Band bottom of a body-centred tetragonal array of antidots with space group I4₁/a

A particle in the infinite continuum has H = −∇²/(4π²) + V. The cell is spanned by perpendicular vectors of lengths 1, 1 and 1.5, with the extra translation (1/2, 1/2, 1/2). With centres in fractional coordinates, V = 0.8 in balls of radius 0.19 centred at (0.05, 0.05, 1/4), (0.05, 0.55, 3/4), (0.2, 0.3, 0), (0.2, 0.8, 0), (0.3, 0.2, 1/2), (0.3, 0.7, 1/2), (0.45, 0.45, 1/4) and (0.45, 0.95, 3/4); and V = 0 elsewhere. Bound its least energy E₀.

Bounds are rounded outwards (lower ones down, upper ones up), and each term in a sum's upper bound is rounded up. Percentage widths come from the printed numbers.

The balls fill f = 16×(4π/3)×0.19³/1.5 ≈ 0.30646 of the cell. So ⟨V⟩ ≈ 0.24517, its variance is σ² ≈ 0.13603, and 0 ≤ E₀ ≤ 0.2452. Wave vectors are listed in the reciprocal basis, so exp(2πi G·r) is periodic for integers G = (h, j, l) with h + j + l even, and |G|² = h² + j² + (4/9)l². The ground state is periodic, and every wave but the constant has kinetic energy t = |G|² ≥ 13/9. Temple's bound is ⟨V⟩ − σ²/(13/9 − ⟨V⟩) ≥ 0.131. Capping all those t at 13/9 lowers H to 13/9 + V minus 13/9 times the projector on the constant. So E is a lower bound if 13/9 + V − E is positive, with harmonic mean at least 13/9. At E = 0.1707 that mean is 1/(0.30646/(13/9 + 0.6293) + 0.69354/(13/9 − 0.1707)) ≈ 1.44452.

The Fourier coefficients are V(G) = V f F S, where F = 3(sin x − x cos x)/x³ at x = 2π|G| × radius, and S is the mean of exp(−2πi G·r) over the centres. Let w sum |V(G)|² over a set of equivalent G, so that by Parseval the w total σ². Among the first shells, it vanishes for (0, 0, 2), (1, 1, 0), (1, 1, 2) and (2, 0, 0). Off the constant, H ≥ t, so by the Schur complement any E below 13/9 with Σ w/(t − E) ≤ ⟨V⟩ − E is a lower bound. Try E = 0.2156, with F and w calculated from unrounded values:

G | count | t | x | F | S | w | w/(t − 0.2156) ≤
(1, 0, 1) | 8 | 13/9 | 1.43 | 0.809 | 0.155 | 0.007508 | 0.00611
(1, 0, 3) | 8 | 5 | 2.67 | 0.447 | 0.155 | 0.00229 | 0.00048
(2, 1, 1) | 8 | 49/9 | 2.79 | 0.411 | −0.405 | 0.01328 | 0.00254
(1, 2, 1) | 8 | 49/9 | 2.79 | 0.411 | 0.155 | 0.00194 | 0.00038

The remaining 0.111, or 82% of σ², has t ≥ 52/9 and adds at most 0.01996. The total, 0.02947, is under ⟨V⟩ − E ≥ 0.02957, so E₀ ≥ 0.2156, which beats 0.1707.

Now keep all waves below t = Λ, and write [g] for a function's matrix in them. Schur's bound subtracts ([V²] − [V]²)/(Λ − E) from [V]. Capping the kinetic energy at Λ replaces [V] by [1/(Λ + V − E)]⁻¹ − Λ + E, since a positive g is at least [1/g]⁻¹. Either way, E is a lower bound if t plus that matrix has no eigenvalue below E.

waves | Λ | Ritz (upper) | Schur | capped | width/(⟨V⟩ − E₀) | time
1 | 13/9 | 0.246 | 0.140 | 0.170 | 393% | 5 ms
15 | 34/9 | 0.240 | 0.204 | 0.209 | 160% | 5 ms
59 | 64/9 | 0.2289 | 0.2204 | 0.2209 | 41% | 7 ms
153 | 121/9 | 0.2266 | 0.2234 | 0.2236 | 16% | 26 ms
379 | 229/9 | 0.2262 | 0.2248 | 0.2248 | 7.2% | 0.2 s
975 | 421/9 | 0.22582 | 0.22533 | 0.22533 | 2.5% | 2.4 s

So 0.22533 ≤ E₀ ≤ 0.22582. The table's percentages take ⟨V⟩ − E₀ as 0.01935. From 153 waves on, the width falls about as Λ^−1.5. The Ritz state has kinetic energy 0.019, and 26% of its weight in the balls, which fill 31%.

Second-order perturbation theory has Σw/t ≈ 0.00520 + 0.00046 + 0.00244 + 0.00036, plus at most 0.01922. Its energy, in [0.2174, 0.2368], isn't placed on either side of E₀ by these bounds.

At other strengths:

V scaled by | ⟨V⟩ | capped, one wave | E₀ from 379 waves
−1 | −0.2452 | −0.3546 | [−0.2671, −0.2655]
0.25 | 0.0613 | 0.0557 | [0.05998, 0.06007]
1 | 0.2452 | 0.1707 | [0.2248, 0.2262]
4 | 0.9807 | 0.3281 | [0.700, 0.716]